A one-dimensional complex A₂B with contact forces

The real line holds two bosons A of mass 1 and charge −1 and one particle B of mass 2 and charge 6. H = Σpᵢ²/2mᵢ + Σgᵢⱼδ(xᵢ − xⱼ) over three pairs (ħ = 1), with the charges' products g(AA) = 1 and g(AB) = −6. Is A₂B stable, and where is the bottom E of its spectrum?

Decimal bounds, including those on the margin of stability, are rounded outwards (lower ones down, upper ones up). Percentages come from the printed bounds.

A pair of reduced mass μ has the cusp exp(−κ|x|), with κ = −μg: κ(AA) = −1 × 1/2 = −1/2 and κ(AB) = 6 × 2/3 = 4. So AB is bound at −½ × 4 × 6 = −12.

Hall–Post: the internal kinetic energy is the sum of the pairs' relative ones with weights (mᵢ + mⱼ)/4, and each weight divides that pair's energy. Dropping the AA repulsion leaves E ≥ −2 × 12/(3/4) = −32.

Barta: E is at least the least Hψ/ψ of any positive ψ. The product ψ of the three cusps cancels every δ, and decays in each gap at the rate a = Σκ of the pairs spanning it. With vᵢ = −∂ᵢ ln ψ/mᵢ, the two orderings up to reflection have
ordering | a | v | Hψ/ψ = −Σ½mv² | probability
AAB | 7/2, 8 | −7/2, −9/2, 4 | −49/8 − 81/8 − 16 = −129/4 | 7/15
ABA | 7/2, 7/2 | −7/2, 0, 7/2 | −49/8 − 49/8 = −49/4 | 8/15
The least value, in AAB, proves E ≥ −129/4 = −32.2500. The probabilities go as 1/Πa, halved for ABA with no separate mirror image, and averaging gives E ≤ −259/12 ≤ −21.5833.

The v need not be a gradient. Squaring ∂ᵢ + mᵢvᵢ proves E ≥ −max Σ½mv² whenever the separation speeds of two neighbours, before and after their exchange, add up to at least −2g: −2 for AA and 12 for AB. The optimum rounds to this, with v reversed and negated in mirror images.
ordering | v | Σ½mv²
AAB | −2.86, −3.86, 3.36 | 22.8292
ABA | −4.78, 0, 4.78 | 22.8484
In AAB, for instance, AA has 2 × (−1) = −2 and AB has 7.22 + 4.78 = 12 with ABA. Hence E ≥ −22.8484.

For an upper bound, let the rate in a gap depend freely on the two groups that it separates: a = 4 for A–AB and 7.5 for B–A₂.
ordering | probability | v | Σ½mv² | contacts Σga
AAB | 0.5161 | −4, −3.5, 3.75 | 28.19 | 4 − 45 = −41
ABA | 0.4839 | −4, 0, 4 | 16.00 | −24 − 24 = −48
The unrounded entries give E ≤ −22.0967, and sums of 3, 8 and 24 such functions, with identical particles told apart and then symmetrized, give −22.2914, −22.3365 and −22.3457 (0.75 s).

Against E ≤ −22.3457, relative gaps are 43% for Hall–Post, 44% for Barta and 2.2% for the unrounded v, whose bound is −22.8372 (6 ms). Dropping the AA repulsion lowers that to −24.707. Uncertified, the optimum's multipliers (and the trial state) give probability 0.587 (0.540) to AAB and 0.413 (0.460) to ABA, while ⟨δ⟩ is 1.68 (1.94) for AA and 3.95 (3.89) for AB.

Thresholds are −12 for A + AB and 0 for B + A₂. So A₂B is stable, by at least 10.3457 and at most 10.8372, against A + AB.